Raising a lower bound with T1 and T2 operators, a few at a time: 6 electrons in 6 orbitals of germane with its Ge–H2, Ge–H3, Ge–H4 and Ge–H5 bonds stretched to 3.20 Å

Germane (GeH₄, SMILES [GeH4]), with its Ge–H2, Ge–H3, Ge–H4 and Ge–H5 bonds stretched from 1.48 to 3.20 Å. We keep 6 electrons in 6 localized RHF/def2-SVP orbitals, and freeze the other 30. Filled in the mean field: 1 = σ(H2–Ge–H5), 2 = σ(Ge–H4), 3 = s(Ge). Empty: 4 = σ*(H2–Ge–H5), 5 = σ*(Ge–H4), 6 = s(H2) + s(H3) + s(H4) + s(H5).

Let a_p and b_p remove an up and a down electron from orbital p, and E_pq = a_p†a_q + b_p†b_q. Then H = Σ h_pq E_pq + ½ Σ (pq|rs) (E_pq E_rs − δ_qr E_ps) is defined by these rounded integrals, with h_pq = h_qp and (pq|rs) = (qp|rs) = (rs|pq). Any others are set to zero. That can drop small repulsion integrals. With that and the rounding, this H is only a model of the active space. Energies are in millihartree.
h11 = −1282, h22 = −1299, h33 = −1845, h44 = −1376, h55 = −1386, h66 = −1141, h14 = 137, h23 = −15, h25 = −128, h26 = −26, h35 = −9, h36 = 89, h56 = 19
(11|11) = 269, (11|22) = 166, (11|33) = 212, (11|44) = 242, (11|55) = 189, (11|66) = 212, (22|22) = 287, (22|33) = 210, (22|44) = 190, (22|55) = 251, (22|66) = 210, (33|33) = 401, (33|44) = 315, (33|55) = 314, (33|66) = 175, (44|44) = 298, (44|55) = 253, (44|66) = 194, (55|55) = 302, (55|66) = 193, (66|66) = 243
(12|12) = 34, (13|13) = 23, (14|14) = 68, (15|15) = 14, (16|16) = 87, (23|23) = 22, (24|24) = 15, (25|25) = 75, (26|26) = 86, (34|34) = 57, (35|35) = 57, (36|36) = 10, (45|45) = 19, (46|46) = 45, (56|56) = 44
(11|14) = 35, (11|23) = −16, (11|25) = 15, (11|26) = −53, (11|35) = −7, (11|56) = 37, (22|14) = −15, (22|23) = 24, (22|25) = −45, (22|26) = 79, (22|35) = 11, (22|36) = −2, (22|56) = −55, (33|14) = −79, (33|23) = 2, (33|25) = 79, (33|35) = −2, (33|36) = −43, (33|56) = 2, (44|14) = −32, (44|23) = −5, (44|25) = 47, (44|26) = −25, (44|36) = −23, (44|56) = 18, (55|14) = −47, (55|23) = 10, (55|25) = 27, (55|26) = 38, (55|35) = −2, (55|36) = −24, (55|56) = −26, (66|14) = 30, (66|25) = −29, (66|36) = 9
(12|13) = −17, (12|15) = −16, (12|16) = −53, (12|24) = 16, (12|34) = 6, (12|45) = −18, (12|46) = −37, (13|15) = 6, (13|16) = 22, (13|24) = −7, (13|34) = −31, (13|45) = 6, (13|46) = 21, (14|23) = −7, (14|25) = −28, (14|26) = −30, (14|36) = 20, (14|56) = 21, (15|16) = 30, (15|24) = −14, (15|45) = 2, (15|46) = 21, (16|24) = −31, (16|45) = 24, (16|46) = 60, (23|25) = −7, (23|26) = 19, (23|35) = 31, (23|56) = −19, (24|45) = −2, (24|46) = −22, (25|26) = −46, (25|36) = −18, (25|56) = 33, (26|35) = 2, (26|56) = −59, (34|46) = −11, (35|56) = −12, (45|46) = 17

E₀ is the lowest energy of this finite-basis H for 6 electrons with total spin 0. ⟨H⟩ is linear in the moments γ_pq = ⟨E_pq⟩ and Γ(pq|rs) = ⟨E_pq E_rs⟩ − δ_qr γ_ps, the spin-free one- and two-electron reduced density matrices (RDMs). As H is real, we can take the state to be real, with γ_pq = γ_qp and Γ(pq|rs) = Γ(rs|pq) = Γ(qp|sr). Minimizing ⟨H⟩ over all values of the moments that meet a chosen set of necessary conditions is a semidefinite program, and gives a lower bound (the variational 2-RDM method, or bootstrap).

Our operators are the excitations E_pq, the triplet excitations M_pq = √6 b_p†a_q, the singlet pairs S_pq = b_q a_p + b_p a_q, the triplet pairs T_pq = √6 a_q a_p, the hole pairs S† and T†, and c_p = √2 a_p and c†. The square roots only clear fractions. Averaging a state over all directions of its spin leaves γ and Γ unchanged, so we always do so, for trial states too. Then γ and Γ determine the averages of our operators' products, through ⟨a_p†a_q⟩ = γ_pq/2, ⟨a_p†b_r†b_s a_q⟩ = [2Γ(pq|rs) + Γ(ps|rq)]/6 and ⟨a_p†a_r†a_s a_q⟩ = [Γ(pq|rs) − Γ(ps|rq)]/6, and the same with a and b exchanged.

The N-representability conditions that we impose are:
- Sum rules, two for the number of electrons and one for the total spin: Σ γ_pp = 6, Σ_r Γ(pq|rr) = 5γ_pq and Σ_r Γ(pr|rq) = −γ_pq.
- The square O†O has ⟨O†O⟩ ≥ 0 for every real combination O of the operators in a chosen basis, so that their moment matrix ⟨A†B⟩ is positive semidefinite. It has a block for each type of operator, and the constant 1 counts as type E. Complete blocks give the P (S, T), Q (S†, T†) and G (E, M) conditions.

For a cubic operator O, the three-body terms cancel in the anticommutator {O†, O} = O†O + OO†, which we take as its square. So ⟨{O†, O}⟩ ≥ 0 is one more condition on the same moments (Erdahl). Cubic operators in the basis get blocks of their own, with entries ⟨{A†, B}⟩. The blocks Ec and Ma hold the products E_pq c_r (spin 1/2) and M_pq a_r (spin 3/2), and if complete they give the T2 condition. Sc and Ta hold S_pq c_r (spin 1/2) and T_pq a_r (spin 3/2), and give T1. Not all are independent, as S_pq c_r + S_qr c_p + S_rp c_q = 0. As in the T2′ condition, block Ec can also take linear operators L′ and L″, through ⟨(O + L′)†(O + L′) + (O + L″)(O + L″)†⟩ ≥ 0. We still write this as ⟨{O†, O}⟩, counting L′ and L″ among O's terms and marking them, as in c1′ and c1″.

This H is small enough to diagonalize, so we do that first. To make a trial state, we take the main kets of the exact lowest state, and optimize and round their amplitudes. This trial state, which we don't normalize, gives an upper bound. In its kets, pq creates the singlet pair a_p†b_q† + a_q†b_p†, and pp creates a_p†b_p†.
ψ = 200|11 22 33⟩ − 100|11 33 66⟩ − 61|22 33 66⟩ − 55|12 33 46⟩ + 52|11 33 56⟩ + 44|33 44 66⟩ − 43|22 33 44⟩ − 30|22 33 56⟩ + 30|33 55 66⟩ + 27|14 33 66⟩ − 25|11 26 33⟩ − 25|11 33 55⟩ − 23|16 33 45⟩ + 23|26 33 44⟩ + 21|14 25 33⟩ + 21|25 33 44⟩ − 18|11 25 33⟩ − 18|14 33 55⟩ − 18|25 33 66⟩ − 16|11 22 55⟩ − 14|26 33 55⟩ − 13|11 22 44⟩ − 10|33 44 55⟩ − 9|14 33 56⟩ − 7|11 22 36⟩ + 7|11 55 66⟩ − 7|14 22 33⟩ − 7|33 44 56⟩ + 6|11 25 36⟩ − 6|14 22 36⟩ + 6|22 44 55⟩ − 6|44 55 66⟩ + 5|11 22 66⟩ + 5|11 25 66⟩ + 5|11 26 55⟩ + 5|11 44 55⟩ + 5|12 46 55⟩ − 5|14 26 33⟩ − 4|11 23 66⟩ − 4|11 44 56⟩ + 4|11 44 66⟩ + 4|22 44 56⟩ + 4|22 44 66⟩ + 3|11 23 55⟩ − 3|11 33 44⟩ − 3|12 34 66⟩ + 3|13 22 45⟩ − 3|13 45 66⟩ − 3|13 46 55⟩ + 3|14 22 55⟩ − 3|14 22 66⟩ − 3|14 25 36⟩ − 3|16 22 34⟩ + 3|16 22 45⟩ + 3|23 44 66⟩ − 3|25 36 44⟩ + 2|11 22 35⟩ − 2|11 22 56⟩ − 2|14 25 66⟩ − 2|16 34 55⟩ − |11 25 44⟩ + |14 22 56⟩ − |14 23 55⟩ + |16 24 35⟩
Its energy is U ≈ −5880.835, and its correlation energy, counted from its first ket, is 180. The orbitals hold 1.51, 1.28, 1.97, 0.33, 0.22 and 0.69 electrons. By the gap we mean U minus the lower bound, and by a gain or loss a rise or fall of the lower bound. We also use E₀ to judge our progress and decide when to stop.

We start with every linear and quadratic operator in the basis. The bound is then −5893.48.

At each step we look for single operators or small groups that would rule out the current minimizer, and shortlist them, mainly by cheap estimates that use ψ. We try each candidate by solving again, and keep the one that raises the bound most per operator. Those that we show or work through are picked afterwards: the winner, and a sample that favours large gains and violations. Choices are made before rounding, and ties or very near ties are broken arbitrarily. Gains, losses and computed bounds follow from the rounded gaps, so a very small gain or loss shows as zero. Moments, matrix entries, weights and other diagnostics are each rounded from unrounded values, so they can disagree in the last digits, or show as zero when small. Numbers are computed in floating point unless they are called proved. Proved bounds are rounded outwards, and the windows between them come from the printed numbers, as do percentages. By the minimizer we mean the optimal moments, taken near their analytic centre if they aren't unique.

The dual solution is a certificate: it writes ⟨H⟩ as the bound plus nonnegative terms, such as weighted squares. A term's slack is its value in ψ, so the slacks add up to the gap and show where the bound, or ψ, falls short. In a tight certificate, an operator's square can therefore have a large weight only if the operator nearly annihilates ψ. A certificate's split into squares isn't unique, so squares that we quote in different places can come from different splits. If a square averages to −v at the minimizer, forcing it up to zero should raise the bound by about kv²/2, where k is its stiffness. A new operator often gains more than that, since it allows other squares too. One extra solve gives the stiffness of every square: 1/k = gᵀ(∇²Φ)⁻¹g, where g is the gradient of that average with respect to the independent moments, and Φ = −μ Σ log det is the interior-point solver's barrier, summed over the blocks and scalar inequalities, at the central path's point with μ = gap/200.

Step 1. The gap is 12.64. We try 26 candidates, and show 7.
Slack in each block or other part of the certificate, leaving out any that rounds to zero: E 4.1, M 2.8, S 1.9, S† 3.4, T 0.3, T† 0.1.
add | lowest eigenvector of the enlarged matrix | eigenvalue −v | eigenvector's square in ψ | k | kv²/2 | gain
M11a2, M22a6, M41a5 | 0.9 M11a2 − 0.3 M22a6 − 0.2 M41a5 | −0.092 | 0.11 | 30 | 0.13 | 0.18
M11a4, M21a2, M21a5 | 0.8 M21a2 + 0.5 M11a4 − 0.2 M21a5 | −0.12 | 0.15 | 27 | 0.19 | 0.22
M33a6 | M33a6 | −0.039 | 0.0079 | 230 | 0.17 | 0.21
S11c2, S55c2, S66c2 | 0.9 S66c2 + 0.2 S11c2 − 0.2 S55c2 | −0.21 | 0.38 | 6.5 | 0.14 | 0.16
S11c2, S66c2 | S66c2 + 0.3 S11c2 | −0.14 | 0.32 | 6.4 | 0.06 | 0.07
S22c1, S44c1, S66c1 | 0.9 S66c1 − 0.4 S44c1 + 0.4 S22c1 | −0.19 | 0.34 | 8.5 | 0.15 | 0.21
T13a4, T23a5 | 0.8 T13a4 − 0.6 T23a5 | −0.022 | 0.048 | 64 | 0.02 | 0.02
We keep M33a6.

Step 2. The gap is 12.43. We try 48 candidates, and show 4.
Terms with most slack, taking at most one from each block: the square of S33† − 0.27 S36† + 0.14 S44† + 0.14 S55† + … with weight 85 has 1.7; the square of M64 + 0.55 M31 + 0.38 M16 + 0.26 M46 + … with weight 4.5 has 1.3.
Gains from some candidates: M11a2 and M22a6 → 0.05; M11a4, M21a2, M21a5, M21a6 and M52a4 → 0.30; S11c2, S55c2 and S66c2 → 0.13; S22c1, S25c4, S26c1, S44c1 and S66c1 → 0.37.
A larger group can help where its members can't. So when progress is slow, we may also add many of a block's operators at once, and repeatedly drop those that the certificate needs least. Of the groups along the way that are small enough for one step (never over 14) and keep over 15% of the gain that the pruning starts with, we take the one that gains most per operator. Blocks that are hardly violated or lack fewer than four operators are left out. A dash means that the operators added gain too little to be worth pruning, or that pruning left no such group. In blocks Ec, Ma and Sc the pruning starts from only 64 of the missing operators.
block | lowest eigenvalue if complete | missing operators | gain from all | group left by pruning | its gain | per operator
Ec | −0.27 | 228 | 10.40 | E11c6, E22c2, E22c6, E25c6, E33c4, E34c3, E41c6, E61c1, E62c2, E66c6, c6′, c6″ | 0.21 | 0.018
Ma | −0.38 | 89 | 5.66 | M11a4, M12a6, M21a2, M24a6, M41a4, M51a2, M51a5, M51a6, M52a4, M54a5, M54a6, M61a6, M64a5, M64a6 | 1.21 | 0.086
Sc | −0.47 | 90 | 9.00 | S12c3, S15c3, S24c3, S45c3 | 0.87 | 0.22
Ta | −0.058 | 20 | 0.68 | T12a6, T13a4, T13a5, T13a6, T15a6, T23a4, T23a6, T34a5, T34a6, T35a6 | 0.29 | 0.029
We keep S12c3, S15c3, S24c3 and S45c3.

Step 3. The gap is 11.56. We try 52 candidates, and show 4.
Gains from some candidates: S11c2, S55c2 and S66c2 → 0.20; S16c3 → 0.11; S45c6 → 0.13; T12a3, T23a4 and T34a5 → 0.11.
We again add many operators at once and prune them. In blocks Ec, Ma and Sc the pruning starts from only 64 of the missing operators.
block | lowest eigenvalue if complete | missing operators | gain from all | group left by pruning | its gain | per operator
Ec | −0.29 | 228 | 9.60 | E11c6, E12c6, E15c6, E16c2, E16c5, E16c6, E22c1, E44c1, E61c1, E62c2, E66c1, E66c6, c1′, c6″ | 0.21 | 0.015
Ma | −0.37 | 89 | 5.38 | M11a4, M12a6, M21a2, M21a5, M21a6, M24a6, M41a4, M51a2, M51a5, M51a6, M52a4, M54a6, M61a6, M64a5 | 1.46 | 0.10
Sc | −0.48 | 86 | 8.13 | S11c5, S11c6, S12c4, S16c4, S22c5, S22c6, S26c5, S44c6, S45c1, S46c1, S55c2, S55c6, S66c2, S66c5 | 1.84 | 0.13
Ta | −0.083 | 20 | 0.79 | T12a6, T13a4, T15a6, T23a5, T23a6, T24a5, T34a5, T35a6 | 0.39 | 0.049
We keep S11c5, S11c6, S12c4, S16c4, S22c5, S22c6, S26c5, S44c6, S45c1, S46c1, S55c2, S55c6, S66c2 and S66c5.

Step 4. The gap is 9.72. We try 48 candidates, and show 7.
Gains from some candidates: M31a3 → 0.01; M32a3 → 0.04; S11c2 → 0.16; S12c6 → 0.04; S45c6 → 0.14; S56c2 → 0.13; T14a6 and T25a6 → 0.01.
We again add many operators at once and prune them. In blocks Ec, Ma and Sc the pruning starts from only 64 of the missing operators.
block | lowest eigenvalue if complete | missing operators | gain from all | group left by pruning | its gain | per operator
Ec | −0.20 | 228 | 7.83 | – | – | –
Ma | −0.20 | 89 | 4.15 | – | – | –
Sc | −0.28 | 72 | 6.29 | S11c2, S11c3, S25c3, S44c3, S55c3, S56c2, S66c3 | 1.12 | 0.16
Ta | −0.053 | 20 | 0.39 | – | – | –
We keep S11c2, S11c3, S25c3, S44c3, S55c3, S56c2 and S66c3.

Step 5. The gap is 8.60. We try 31 candidates, and show 4.
Gains from some candidates: M32a3 → 0.04; S44c2 → 0.28; S45c6 → 0.12; S46c3 → 0.11.
We again add many operators at once and prune them. In blocks Ec, Ma and Sc the pruning starts from only 64 of the missing operators.
block | lowest eigenvalue if complete | missing operators | gain from all | group left by pruning | its gain | per operator
Ec | −0.14 | 228 | 6.94 | – | – | –
Ma | −0.16 | 89 | 3.78 | M11a2, M11a6, M12a4, M14a5, M22a5, M23a6, M42a4, M51a4, M52a5, M52a6, M62a3, M62a6, M65a6 | 0.50 | 0.038
Sc | −0.21 | 65 | 5.17 | S11c4, S14c3, S22c3, S25c4, S44c2, S56c4, S66c4 | 0.91 | 0.13
Ta | −0.060 | 20 | 0.50 | – | – | –
We keep S44c2, which takes three electrons from σ(Ge–H4) and σ*(H2–Ge–H5).

Step 6. The gap is 8.32. We try 48 candidates, and show 8.
Slack by part: E 2.4, M 1.6, S 0.6, S† 2.1, T 0.1, Ma 0.1, Sc 1.4.
Terms with most slack: the square of S33† − 0.34 S36† + 0.15 S25† − 0.14 S14† + … with weight 93 has 1.0; the square of E66 + 0.89 E14 + 0.88 E11 − 3.16 + … with weight 47 has 0.7.
The minimizer has γ33 = 1.952 (1.971 in ψ) and Γ(11|33) = 2.987 (2.967 in ψ). For A = M31a3,
⟨{A†, A}⟩ = 3γ33 − Γ(11|33) − 2Γ(13|31) − 3Γ(33|33) = −0.011
So O = A has ⟨{O†, O}⟩ = −0.011, against 0.017 in ψ.
Adding M31a3 would give the enlarged matrix the lowest eigenvalue −0.011, whose eigenvector's square has stiffness 310, which suggests a gain of 0.02. It gains 0.01.
Other candidates:
add | eigenvector | −v | in ψ | k | kv²/2 | gain
M32a3 | 0.9 M33a6 + 0.5 M32a3 | −0.010 | 0.0091 | 440 | 0.02 | 0.04
S14c2 | 0.6 S14c2 − 0.4 S26c5 + 0.4 S66c2 + 0.3 S11c2 + … | −0.024 | 0.085 | 140 | 0.04 | 0.09
S22c3 | 0.6 S55c3 − 0.3 S56c2 + 0.3 S25c3 + 0.2 S22c3 + … | −0.023 | 0.047 | 200 | 0.05 | 0.16
S23c5 | 0.5 S23c5 + 0.4 S22c5 − 0.4 S56c2 − 0.3 S22c6 + … | −0.011 | 0.033 | 310 | 0.02 | 0.05
S23c6 | 0.7 S22c5 + 0.4 S66c2 − 0.3 S12c4 − 0.2 S23c6 + … | −0.012 | 0.040 | 270 | 0.02 | 0.06
S36c5 | 0.6 S36c5 − 0.4 S22c5 − 0.4 S66c5 + 0.3 S66c2 + … | −0.045 | 0.11 | 68 | 0.07 | 0.11
T13a6, T23a4, T34a5 | 0.8 T34a5 + 0.5 T23a4 − 0.2 T13a6 | −0.025 | 0.031 | 120 | 0.04 | 0.04
We keep S22c3, which takes three electrons from σ(Ge–H4) and s(Ge). To see why S66c3 and S22c3 go together, note that S66c3|11 33 66⟩ = S22c3|11 22 33⟩. These kets have amplitudes −100 and 200 in ψ, so they cancel in S66c3 + 0.5 S22c3. Its square averages to 0.78 in ψ, against 1.7 for S66c3 alone.

Step 7. The gap is 8.16. We try 30 candidates, and show 7.
The minimizer has γ55 = 0.252 (0.222 in ψ) and Γ(14|33) = −0.03 (−0.08 in ψ; coefficient −158 in ⟨H⟩, counting every term with this moment). For A = S45c3, B = S15c3, C = S12c3 and D = S15c2,
⟨{A†, A}⟩ = 4 − 2γ33 − 2γ44 − 2γ55 + Γ(33|44) + Γ(33|55) + 2Γ(44|55) + 2Γ(45|54) = 0.1519
⟨{A†, B}⟩ = −2γ14 + Γ(14|33) + 2Γ(14|55) + 2Γ(15|54) = 0.1360, ⟨{B†, B}⟩ = 4 − 2γ11 − 2γ33 − 2γ55 + Γ(11|33) + 2Γ(11|55) + 2Γ(15|51) + Γ(33|55) = 0.2365
⟨{A†, C}⟩ = 2Γ(14|25) + 2Γ(15|24) = 0.2532, ⟨{B†, C}⟩ = −2γ25 + 2Γ(11|25) + 2Γ(12|51) + Γ(25|33) = −0.256, ⟨{C†, C}⟩ = 4 − 2γ11 − 2γ22 − 2γ33 + 2Γ(11|22) + Γ(11|33) + 2Γ(12|21) + Γ(22|33) = 2.505
⟨{A†, D}⟩ = Γ(14|23) = 0.007, ⟨{B†, D}⟩ = −2γ23 + Γ(11|23) + Γ(23|55) = −0.052, ⟨{C†, D}⟩ = γ35 − Γ(11|35) − Γ(13|51) + Γ(23|52) = 0.002, ⟨{D†, D}⟩ = 4 − 2γ11 − 2γ22 − 2γ55 + Γ(11|22) + 2Γ(11|55) + 2Γ(15|51) + Γ(22|55) = 0.33
So O = A − 0.8B − 0.2C − 0.14D has ⟨{O†, O}⟩ = −0.0044, against 0.022 in ψ.
Adding S15c2 would give eigenvalue −0.0037 and stiffness 1700, so we expect 0.01. It gains 0.03.
Other candidates:
add | eigenvector | −v | in ψ | k | kv²/2 | gain
M32a3 | 0.8 M33a6 + 0.5 M32a3 | −0.012 | 0.010 | 390 | 0.03 | 0.03
S14c2 | 0.6 S14c2 + 0.5 S66c2 − 0.3 S26c5 + 0.3 S11c2 + … | −0.026 | 0.071 | 130 | 0.04 | 0.09
S14c3 | 0.6 S14c3 + 0.4 S55c3 − 0.3 S44c3 + 0.3 S66c3 + … | −0.039 | 0.026 | 260 | 0.20 | 0.28
S46c3 | 0.6 S45c3 + 0.6 S24c3 + 0.4 S46c3 − 0.3 S12c3 + … | −0.024 | 0.015 | 220 | 0.06 | 0.10
S56c3 | 0.6 S56c3 − 0.4 S25c3 + 0.3 S44c3 + 0.2 S11c3 + … | −0.030 | 0.033 | 49 | 0.02 | 0.05
T13a4, T23a5 | 0.8 T23a5 − 0.6 T13a4 | −0.010 | 0.0063 | 100 | 0.01 | 0.00
We keep S14c3, which takes three electrons from σ(H2–Ge–H5), s(Ge) and σ*(H2–Ge–H5).

Step 8. The gap is 7.88. We try 52 candidates, and show 9.
The minimizer has Γ(33|44) = 0.58 (0.64 in ψ) and γ25 = −0.159 (−0.187 in ψ; coefficient −256 in ⟨H⟩). For A = S34c5, B = S24c3, C = S23c4 and D = S36c1,
⟨{A†, A}⟩ = 4 − 2γ33 − 2γ44 − 2γ55 + 2Γ(33|44) + Γ(33|55) + 2Γ(34|43) + Γ(44|55) = 0.053
⟨{A†, B}⟩ = γ25 + Γ(23|35) − Γ(24|45) − Γ(25|44) = 0.074, ⟨{B†, B}⟩ = 4 − 2γ22 − 2γ33 − 2γ44 + Γ(22|33) + 2Γ(22|44) + 2Γ(24|42) + Γ(33|44) = 0.222
⟨{A†, C}⟩ = γ25 − Γ(23|35) + Γ(24|45) − Γ(25|33) = 0.044, ⟨{B†, C}⟩ = −2 + γ22 + γ33 + γ44 − Γ(22|33) − Γ(22|44) − Γ(23|32) − Γ(24|42) + Γ(34|43) = −0.118, ⟨{C†, C}⟩ = 4 − 2γ22 − 2γ33 − 2γ44 + 2Γ(22|33) + Γ(22|44) + 2Γ(23|32) + Γ(33|44) = 0.232
⟨{A†, D}⟩ = Γ(15|64) = −0.052, ⟨{B†, D}⟩ = −Γ(12|64) − Γ(14|62) = −0.197, ⟨{C†, D}⟩ = Γ(14|62) = −0.07, ⟨{D†, D}⟩ = 4 − 2γ11 − 2γ33 − 2γ66 + Γ(11|33) + Γ(11|66) + 2Γ(33|66) + 2Γ(36|63) = 0.68
So O = A − 0.8B − 0.6C − 0.2D has ⟨{O†, O}⟩ = −0.038, against 0.033 in ψ.
Adding S23c4, S34c5 and S36c1 would give eigenvalue −0.032 and stiffness 630, so we expect 0.32. They gain 0.32, and separately they gain 0.00, 0.01 and 0.01.
Other candidates:
add | eigenvector | −v | in ψ | k | kv²/2 | gain
M32a3 | 0.8 M33a6 + 0.6 M32a3 | −0.012 | 0.010 | 380 | 0.03 | 0.04
S12c5, S56c4 | 0.9 S45c3 + 0.3 S24c3 − 0.3 S15c3 − 0.1 S12c3 + … | −0.0023 | 0.012 | 3700 | 0.01 | 0.02
S24c1 | 0.7 S24c1 − 0.3 S66c2 + 0.3 S26c5 + 0.3 S16c4 + … | −0.028 | 0.056 | 120 | 0.05 | 0.09
S33c6 | 0.5 S25c3 − 0.5 S14c3 − 0.4 S66c3 + 0.07 S33c6 + … | −0.0093 | 0.014 | 1400 | 0.06 | 0.11
S34c2, S34c5, S36c1 | 0.8 S34c5 + 0.5 S34c2 + 0.2 S15c3 − 0.2 S36c1 + … | −0.040 | 0.021 | 380 | 0.30 | 0.32
S46c5 | 0.9 S45c3 − 0.4 S15c3 + 0.3 S24c3 + 0.03 S46c5 + … | −0.0026 | 0.011 | 3200 | 0.01 | 0.03
S56c3 | 0.7 S56c3 + 0.3 S44c3 − 0.3 S25c3 − 0.3 S55c3 + … | −0.038 | 0.028 | 32 | 0.02 | 0.06
T12a6, T15a6, T24a5 | 0.8 T12a6 − 0.5 T15a6 − 0.2 T24a5 | −0.032 | 0.030 | 150 | 0.08 | 0.07
We keep S33c6.

Step 9. The gap is 7.77. We try 52 candidates, and show 9.
The minimizer has γ55 = 0.253 (0.222 in ψ) and Γ(15|51) = −0.16 (−0.11 in ψ; coefficient 14 in ⟨H⟩). For A = S45c3, B = S15c3, C = S12c3 and D = S45c6,
⟨{A†, A}⟩ = 4 − 2γ33 − 2γ44 − 2γ55 + Γ(33|44) + Γ(33|55) + 2Γ(44|55) + 2Γ(45|54) = 0.1522
⟨{A†, B}⟩ = −2γ14 + Γ(14|33) + 2Γ(14|55) + 2Γ(15|54) = 0.1370, ⟨{B†, B}⟩ = 4 − 2γ11 − 2γ33 − 2γ55 + Γ(11|33) + 2Γ(11|55) + 2Γ(15|51) + Γ(33|55) = 0.2417
⟨{A†, C}⟩ = 2Γ(14|25) + 2Γ(15|24) = 0.247, ⟨{B†, C}⟩ = −2γ25 + 2Γ(11|25) + 2Γ(12|51) + Γ(25|33) = −0.269, ⟨{C†, C}⟩ = 4 − 2γ11 − 2γ22 − 2γ33 + 2Γ(11|22) + Γ(11|33) + 2Γ(12|21) + Γ(22|33) = 2.49
⟨{A†, D}⟩ = −2γ36 + Γ(36|44) + Γ(36|55) = 0.045, ⟨{B†, D}⟩ = Γ(14|36) = −0.123, ⟨{C†, D}⟩ = 0, ⟨{D†, D}⟩ = 4 − 2γ44 − 2γ55 − 2γ66 + 2Γ(44|55) + Γ(44|66) + 2Γ(45|54) + Γ(55|66) = 2.34
So O = A − 0.8B − 0.2C − 0.06D has ⟨{O†, O}⟩ = −0.0064, against 0.016 in ψ.
Adding S45c6 would give eigenvalue −0.0065 and stiffness 3700, so we expect 0.08. It gains 0.09.
Other candidates:
add | eigenvector | −v | in ψ | k | kv²/2 | gain
M32a3 | 0.8 M33a6 + 0.6 M32a3 | −0.012 | 0.010 | 390 | 0.03 | 0.04
S15c4 | 0.6 S15c4 + 0.5 S16c4 − 0.3 S66c5 − 0.2 S22c5 + … | −0.029 | 0.038 | 86 | 0.04 | 0.07
S23c4, S34c5, S36c1 | 0.8 S34c5 − 0.4 S23c4 − 0.3 S24c3 + 0.3 S15c3 + … | −0.033 | 0.016 | 650 | 0.35 | 0.35
S26c1, S66c1 | 0.8 S45c3 + 0.5 S24c3 + 0.3 S26c1 − 0.1 S15c3 + … | −0.0058 | 0.024 | 930 | 0.02 | 0.05
S34c2, S34c5, S36c1 | 0.8 S34c5 + 0.5 S34c2 + 0.2 S15c3 − 0.2 S36c1 + … | −0.041 | 0.021 | 380 | 0.32 | 0.35
S46c3 | 0.6 S45c3 + 0.6 S24c3 + 0.4 S46c3 − 0.3 S12c3 + … | −0.024 | 0.015 | 230 | 0.07 | 0.11
S56c3 | 0.6 S56c3 − 0.3 S14c3 + 0.3 S44c3 − 0.3 S55c3 + … | −0.033 | 0.032 | 35 | 0.02 | 0.05
T12a6, T15a6, T24a5 | 0.8 T12a6 − 0.5 T15a6 − 0.2 T24a5 | −0.034 | 0.030 | 150 | 0.09 | 0.09
We keep S23c4, S34c5 and S36c1.

Step 10. The gap is 7.42. We try 47 candidates, and show 9.
The minimizer has γ25 = −0.15 (−0.19 in ψ; coefficient −256 in ⟨H⟩) and Γ(33|44) = 0.58 (0.64 in ψ). For A = S45c3, B = S24c3, C = S12c3 and D = S45c6,
⟨{A†, A}⟩ = 4 − 2γ33 − 2γ44 − 2γ55 + Γ(33|44) + Γ(33|55) + 2Γ(44|55) + 2Γ(45|54) = 0.1528
⟨{A†, B}⟩ = −2γ25 + 2Γ(24|45) + Γ(25|33) + 2Γ(25|44) = −0.1520, ⟨{B†, B}⟩ = 4 − 2γ22 − 2γ33 − 2γ44 + Γ(22|33) + 2Γ(22|44) + 2Γ(24|42) + Γ(33|44) = 0.215
⟨{A†, C}⟩ = 2Γ(14|25) + 2Γ(15|24) = 0.226, ⟨{B†, C}⟩ = −2γ14 + 2Γ(12|24) + 2Γ(14|22) + Γ(14|33) = 0.140, ⟨{C†, C}⟩ = 4 − 2γ11 − 2γ22 − 2γ33 + 2Γ(11|22) + Γ(11|33) + 2Γ(12|21) + Γ(22|33) = 2.48
⟨{A†, D}⟩ = −2γ36 + Γ(36|44) + Γ(36|55) = 0.053, ⟨{B†, D}⟩ = Γ(25|36) = 0.120, ⟨{C†, D}⟩ = 0, ⟨{D†, D}⟩ = 4 − 2γ44 − 2γ55 − 2γ66 + 2Γ(44|55) + Γ(44|66) + 2Γ(45|54) + Γ(55|66) = 2.32
So O = A + 0.8B − 0.14C − 0.06D has ⟨{O†, O}⟩ = −0.0084, against 0.026 in ψ.
Adding S45c6 would give eigenvalue −0.0085 and stiffness 3900, so we expect 0.14. It gains 0.15.
Other candidates:
add | eigenvector | −v | in ψ | k | kv²/2 | gain
M63a6 | M33a6 − 0.09 M63a6 | −0.0061 | 0.0064 | 1300 | 0.02 | 0.05
S12c5 | 0.7 S34c5 + 0.5 S15c3 − 0.4 S23c4 − 0.08 S12c5 + … | −0.0045 | 0.012 | 2300 | 0.02 | 0.08
S14c2 | 0.6 S14c2 + 0.4 S66c2 − 0.3 S26c5 + 0.3 S11c2 + … | −0.029 | 0.063 | 150 | 0.06 | 0.13
S15c2 | 0.6 S34c5 + 0.5 S15c3 − 0.4 S45c3 + 0.1 S15c2 + … | −0.0078 | 0.014 | 1800 | 0.05 | 0.12
S23c6 | 0.5 S22c5 − 0.4 S12c4 + 0.3 S66c2 − 0.2 S23c6 + … | −0.0065 | 0.022 | 810 | 0.02 | 0.05
S24c1 | 0.7 S24c1 − 0.3 S66c2 + 0.3 S16c4 + 0.3 S26c5 + … | −0.033 | 0.058 | 120 | 0.07 | 0.13
S46c5 | 0.7 S34c5 + 0.5 S15c3 − 0.4 S23c4 − 0.06 S46c5 + … | −0.011 | 0.010 | 1700 | 0.10 | 0.21
T12a4, T14a6, T25a6 | 0.7 T14a6 − 0.6 T25a6 − 0.3 T12a4 | −0.023 | 0.014 | 150 | 0.04 | 0.07
We keep S46c5.

Step 11. The gap is 7.21. We try 48 candidates, and show 6.
add | eigenvector | −v | in ψ | k | kv²/2 | gain
M63a6 | M33a6 − 0.08 M63a6 | −0.0054 | 0.0062 | 1400 | 0.02 | 0.04
S12c5, S16c5, S22c4 | 0.6 S34c5 + 0.4 S15c3 + 0.4 S12c5 − 0.4 S45c3 + … | −0.011 | 0.017 | 850 | 0.05 | 0.14
S14c2 | 0.6 S14c2 + 0.5 S66c2 − 0.3 S26c5 + 0.3 S11c2 + … | −0.031 | 0.066 | 150 | 0.07 | 0.14
S24c1 | 0.7 S24c1 − 0.4 S66c2 + 0.3 S16c4 + 0.3 S26c5 + … | −0.036 | 0.061 | 120 | 0.08 | 0.14
S45c6 | 0.8 S45c3 + 0.6 S24c3 − 0.1 S12c3 − 0.05 S45c6 + … | −0.0036 | 0.015 | 1200 | 0.01 | 0.05
T12a4, T14a6, T25a6 | 0.7 T14a6 − 0.6 T25a6 − 0.3 T12a4 | −0.018 | 0.017 | 170 | 0.03 | 0.05
We keep S14c2, which takes three electrons from σ(H2–Ge–H5), σ(Ge–H4) and σ*(H2–Ge–H5).

Step 12. The gap is 7.07. We try 49 candidates, and show 6.
add | eigenvector | −v | in ψ | k | kv²/2 | gain
M63a6 | M33a6 − 0.07 M63a6 | −0.0043 | 0.0059 | 1600 | 0.01 | 0.03
S12c5, S24c5 | 0.5 S24c3 + 0.5 S45c3 − 0.5 S34c5 − 0.3 S12c5 + … | −0.017 | 0.023 | 480 | 0.07 | 0.17
S14c5 | 0.5 S14c5 + 0.4 S12c4 − 0.3 S26c5 + 0.3 S45c1 + … | −0.022 | 0.047 | 190 | 0.05 | 0.09
S24c5 | 0.7 S24c3 + 0.6 S45c3 − 0.4 S34c5 + 0.1 S24c5 + … | −0.0065 | 0.022 | 1000 | 0.02 | 0.08
S56c3 | 0.5 S56c3 + 0.4 S44c3 − 0.4 S25c3 − 0.3 S55c3 + … | −0.028 | 0.016 | 56 | 0.02 | 0.07
T13a4, T23a5, T35a6 | 0.7 T23a5 − 0.7 T13a4 − 0.4 T35a6 | −0.015 | 0.018 | 180 | 0.02 | 0.02
We keep S14c5, which takes three electrons from σ(H2–Ge–H5), σ*(H2–Ge–H5) and σ*(Ge–H4).

Step 13. The gap is 6.98. We try 49 candidates, and show 9.
add | eigenvector | −v | in ψ | k | kv²/2 | gain
M31a3, M31a6, M63a4 | M31a3 − 0.2 M63a4 − 0.08 M31a6 | −0.020 | 0.024 | 320 | 0.06 | 0.07
S11c4, S12c6, S66c4 | 0.7 S45c3 + 0.6 S24c3 − 0.3 S34c5 − 0.2 S15c3 + … | −0.0045 | 0.014 | 1900 | 0.02 | 0.09
S12c5, S24c5 | 0.5 S45c3 + 0.5 S24c3 − 0.4 S34c5 − 0.3 S12c5 + … | −0.017 | 0.024 | 480 | 0.07 | 0.19
S13c2 | 0.8 S34c5 − 0.4 S23c4 + 0.3 S15c3 − 0.07 S13c2 + … | −0.0065 | 0.0070 | 2300 | 0.05 | 0.11
S23c1 | 0.8 S34c5 − 0.4 S23c4 + 0.3 S15c3 + 0.07 S23c1 + … | −0.0065 | 0.0070 | 2300 | 0.05 | 0.11
S24c5 | 0.6 S24c3 + 0.6 S45c3 − 0.4 S34c5 + 0.1 S24c5 + … | −0.0074 | 0.022 | 1100 | 0.03 | 0.11
S25c1 | 0.5 S34c5 − 0.5 S45c3 − 0.5 S24c3 − 0.1 S25c1 + … | −0.0033 | 0.011 | 4900 | 0.03 | 0.06
S44c5 | 0.5 S14c5 + 0.5 S11c5 − 0.3 S46c1 + 0.09 S44c5 + … | −0.017 | 0.029 | 270 | 0.04 | 0.08
T12a4, T14a6, T25a6 | 0.7 T14a6 − 0.6 T25a6 − 0.3 T12a4 | −0.014 | 0.015 | 170 | 0.02 | 0.03
We keep S13c2, which takes three electrons from σ(H2–Ge–H5), σ(Ge–H4) and s(Ge).

Step 14. The gap is 6.87. We try 29 candidates, and show 10.
(a) The minimizer has Γ(14|33) = 0.01 (−0.08 in ψ; coefficient −158 in ⟨H⟩) and Γ(33|44) = 0.57 (0.64 in ψ). For A = S34c5, B = S13c5, C = S36c1 and D = S13c2,
⟨{A†, A}⟩ = 4 − 2γ33 − 2γ44 − 2γ55 + 2Γ(33|44) + Γ(33|55) + 2Γ(34|43) + Γ(44|55) = 0.0867
⟨{A†, B}⟩ = −2γ14 + 2Γ(13|34) + 2Γ(14|33) + Γ(14|55) = 0.0901, ⟨{B†, B}⟩ = 4 − 2γ11 − 2γ33 − 2γ55 + 2Γ(11|33) + Γ(11|55) + 2Γ(13|31) + Γ(33|55) = 0.277
⟨{A†, C}⟩ = Γ(15|64) = −0.093, ⟨{B†, C}⟩ = γ56 + Γ(15|61) − Γ(33|56) − Γ(35|63) = 0.097, ⟨{C†, C}⟩ = 4 − 2γ11 − 2γ33 − 2γ66 + Γ(11|33) + Γ(11|66) + 2Γ(33|66) + 2Γ(36|63) = 0.68
⟨{A†, D}⟩ = Γ(14|25) = 0.199, ⟨{B†, D}⟩ = −2γ25 + Γ(11|25) + Γ(25|33) = −0.167, ⟨{C†, D}⟩ = γ26 + Γ(12|61) − Γ(23|36) − Γ(26|33) = 0.13, ⟨{D†, D}⟩ = 4 − 2γ11 − 2γ22 − 2γ33 + Γ(11|22) + 2Γ(11|33) + 2Γ(13|31) + Γ(22|33) = 2.11
So O = A − 0.5B + 0.2C − 0.15D has ⟨{O†, O}⟩ = −0.0086, against 0.039 in ψ.
Adding S13c5 would give eigenvalue −0.019 and stiffness 850, so we expect 0.15. It gains 0.29.
(b) The minimizer has Γ(36|63) = −0.62 (−0.67 in ψ; coefficient 10 in ⟨H⟩) and γ33 = 1.958 (1.971 in ψ). For A = M33a6 and B = M31a4,
⟨{A†, A}⟩ = 3γ33 − 3Γ(33|33) − Γ(33|66) − 2Γ(36|63) = 0
⟨{A†, B}⟩ = Γ(13|46) − Γ(16|43) = −0.051, ⟨{B†, B}⟩ = 3γ33 − 2Γ(11|33) + Γ(11|44) − Γ(13|31) − Γ(14|41) − 2Γ(33|44) − Γ(34|43) = 0.77
So O = A + 0.07B has ⟨{O†, O}⟩ = −0.0034, against 0.0081 in ψ.
Adding M31a4 would give eigenvalue −0.0034 and stiffness 1700, so we expect 0.01. It gains 0.03.
(c) The minimizer has Γ(36|63) = −0.62 (−0.67 in ψ; coefficient 10 in ⟨H⟩) and γ33 = 1.958 (1.971 in ψ). For A = M33a6 and B = M63a6,
⟨{A†, A}⟩ = 3γ33 − 3Γ(33|33) − Γ(33|66) − 2Γ(36|63) = 0
⟨{A†, B}⟩ = 3γ36 − 3Γ(33|36) − 3Γ(36|66) = 0.066, ⟨{B†, B}⟩ = 3γ66 − Γ(33|66) − 2Γ(36|63) − 3Γ(66|66) = 0.79
So O = A − 0.1B has ⟨{O†, O}⟩ = −0.0053, against 0.0072 in ψ.
Adding M63a6 would give eigenvalue −0.0054 and stiffness 1500, so we expect 0.02. It gains 0.05.
Gains from other candidates: S25c4 → 0.04; S35c1 → 0.29; S36c4 → 0.02; S36c5 → 0.02; S44c5 → 0.10; S46c3 → 0.01; S56c3 → 0.04.
We keep S13c5, which takes three electrons from σ(H2–Ge–H5), s(Ge) and σ*(Ge–H4).

Step 15. The gap is 6.58. We try 30 candidates, and show 9.
add | eigenvector | −v | in ψ | k | kv²/2 | gain
M63a6 | M33a6 − 0.08 M63a6 | −0.0053 | 0.0061 | 1400 | 0.02 | 0.04
S12c5 | 0.7 S34c5 − 0.4 S45c3 − 0.3 S24c3 + 0.2 S12c5 + … | −0.0063 | 0.011 | 1400 | 0.03 | 0.08
S13c6 | 0.5 S24c3 − 0.5 S15c3 + 0.4 S45c3 + 0.3 S13c6 + … | −0.0042 | 0.0059 | 720 | 0.01 | 0.02
S33c4 | 0.8 S45c3 + 0.5 S24c3 − 0.2 S15c3 + 0.08 S33c4 + … | −0.0075 | 0.015 | 1400 | 0.04 | 0.08
S33c5 | 0.5 S14c5 + 0.4 S66c5 + 0.4 S11c5 − 0.1 S33c5 + … | −0.0080 | 0.046 | 500 | 0.02 | 0.04
S35c2 | 0.5 S22c5 − 0.5 S35c2 − 0.4 S56c2 − 0.3 S22c6 + … | −0.0079 | 0.032 | 410 | 0.01 | 0.04
S36c5 | 0.4 S36c5 − 0.4 S14c5 − 0.4 S66c5 + 0.3 S66c2 + … | −0.012 | 0.068 | 240 | 0.02 | 0.04
S44c5 | 0.6 S11c5 + 0.5 S14c5 + 0.3 S66c5 + 0.1 S44c5 + … | −0.028 | 0.031 | 250 | 0.10 | 0.21
S56c4 | 0.8 S45c3 + 0.4 S24c3 − 0.2 S15c3 + 0.05 S56c4 + … | −0.0049 | 0.0094 | 4500 | 0.05 | 0.09
We keep S44c5, which takes three electrons from σ*(H2–Ge–H5) and σ*(Ge–H4).

Step 16. The gap is 6.37. We try 50 candidates, and show 9.
add | eigenvector | −v | in ψ | k | kv²/2 | gain
S12c5, S16c5, S22c4 | 0.6 S34c5 + 0.4 S12c5 − 0.4 S45c3 − 0.3 S46c5 + … | −0.015 | 0.016 | 740 | 0.08 | 0.20
S23c5 | 0.5 S23c5 + 0.5 S22c5 − 0.3 S22c6 − 0.3 S14c2 + … | −0.012 | 0.027 | 360 | 0.03 | 0.06
S24c5 | 0.7 S45c3 + 0.5 S24c3 − 0.4 S34c5 + 0.09 S24c5 + … | −0.0053 | 0.017 | 3000 | 0.04 | 0.08
S25c4 | 0.9 S45c3 + 0.4 S24c3 − 0.3 S15c3 − 0.08 S25c4 + … | −0.0055 | 0.014 | 4900 | 0.07 | 0.10
S33c4 | 0.8 S45c3 + 0.4 S24c3 − 0.3 S15c3 + 0.09 S33c4 + … | −0.0082 | 0.014 | 1300 | 0.04 | 0.09
S35c6 | 0.4 S25c3 + 0.4 S35c6 + 0.4 S11c5 − 0.4 S26c5 + … | −0.012 | 0.030 | 490 | 0.04 | 0.08
S45c6 | 0.8 S45c3 + 0.4 S24c3 − 0.3 S15c3 − 0.05 S45c6 + … | −0.0050 | 0.0082 | 6900 | 0.09 | 0.10
S55c1 | 0.6 S45c3 − 0.6 S34c5 + 0.5 S24c3 + 0.07 S55c1 + … | −0.0066 | 0.010 | 2700 | 0.06 | 0.12
T12a4, T14a6, T25a6 | 0.7 T14a6 − 0.6 T25a6 − 0.4 T12a4 | −0.011 | 0.019 | 170 | 0.01 | 0.01
We keep S55c1, which takes three electrons from σ(H2–Ge–H5) and σ*(Ge–H4).

Step 17. The gap is 6.25. We try 53 candidates, and show 7.
add | eigenvector | −v | in ψ | k | kv²/2 | gain
M63a6 | M33a6 − 0.08 M63a6 | −0.0047 | 0.0059 | 1500 | 0.02 | 0.04
S12c5, S16c5, S22c4 | 0.6 S34c5 + 0.5 S12c5 − 0.3 S46c5 + 0.3 S15c3 + … | −0.012 | 0.018 | 680 | 0.05 | 0.13
S12c5, S56c4 | 0.7 S45c3 + 0.5 S24c3 − 0.3 S15c3 − 0.3 S34c5 + … | −0.0073 | 0.0084 | 3000 | 0.08 | 0.19
S13c4, S23c6, S35c6, S36c5 | 0.5 S13c4 + 0.5 S36c5 − 0.3 S35c6 − 0.3 S23c6 + … | −0.041 | 0.033 | 250 | 0.21 | 0.46
S13c4, S23c6, S36c5 | 0.6 S36c5 + 0.5 S13c4 − 0.3 S23c6 + 0.3 S26c5 + … | −0.033 | 0.030 | 340 | 0.19 | 0.32
S35c2 | 0.5 S35c2 − 0.5 S22c5 + 0.4 S22c6 + 0.3 S14c2 + … | −0.015 | 0.030 | 330 | 0.04 | 0.09
T12a4, T14a5, T14a6, T25a6 | 0.7 T25a6 + 0.5 T12a4 − 0.4 T14a6 + 0.2 T14a5 | −0.025 | 0.0036 | 480 | 0.15 | 0.15
We keep S13c4, S23c6, S35c6 and S36c5.

At steps 1, 8 and 12 we also tried adding many operators at once and pruning them, but got no better small group. With 44 operators added, the bound is −5886.63 and the gap is 5.79. We stop here to keep the program small.

To judge what completing one block would gain, we can add up kv²/2 over the negative eigenvectors that it would have at the last minimizer:
block | lowest eigenvalue | Σ kv²/2 | gain
Ec | −0.10 | 6.7 | 4.45
Ma | −0.12 | 2.8 | 2.32
Sc | −0.13 | 1.3 | 2.36
Ta | −0.029 | 0.21 | 0.14
Completing every cubic block would leave a gap of 1.214.

To see which of the first 16 choices still matter, we take each out of the final basis in turn:
operators | gain when added | loss if removed now
M33a6 | 0.21 | 0.11
S12c3, S15c3, S24c3, S45c3 | 0.87 | 1.23
S11c5, S11c6, S12c4, S16c4, S22c5, S22c6, S26c5, S44c6, S45c1, S46c1, S55c2, S55c6, S66c2, S66c5 | 1.84 | 3.80
S11c2, S11c3, S25c3, S44c3, S55c3, S56c2, S66c3 | 1.12 | 1.91
S44c2 | 0.28 | 0.30
S22c3 | 0.16 | 0.29
S14c3 | 0.28 | 0.30
S33c6 | 0.11 | 0.07
S23c4, S34c5, S36c1 | 0.35 | 1.30
S46c5 | 0.21 | 0.47
S14c2 | 0.14 | 0.15
S14c5 | 0.09 | 0.30
S13c2 | 0.11 | 0.50
S13c5 | 0.29 | 0.51
S44c5 | 0.21 | 0.32
S55c1 | 0.12 | 0.14

The sum-of-squares certificate for the conditions that we chose, rounded to rational numbers and verified in exact arithmetic, proves E₀ ≥ −5886.63. These are some of its main squares:
weight | operator | slack
38 | S34c5 − 0.41 S23c4 − 0.3 S13c5 − 0.29 S24c3 + … | 0.2
16 | S12c4 − 0.73 S16c4 + 0.49 S14c3 − 0.4 S26c5 + … | 0.3
11 | S25c3 − 0.49 S44c3 − 0.45 S66c3 + 0.36 S55c3 + … | 0.2
5.8 | S14c3 + 0.65 S55c3 − 0.6 S44c3 + 0.44 S66c3 + … | 0.2
4.7 | S22c5 − 0.68 S56c2 − 0.53 S22c6 + 0.42 S55c2 + … | 0.4
3.9 | S11c5 + 0.91 S14c5 − 0.89 S26c5 − 0.74 S46c1 + … | 0.3

With the trial state, we have proved −5886.63 ≤ E₀ ≤ −5880.83, a window of 5.80, or 3.2% of ψ's correlation energy. Our earlier diagonalization gave E₀ ≈ −5881.34, so the lower bound is off by 5.29 and the upper by 0.51.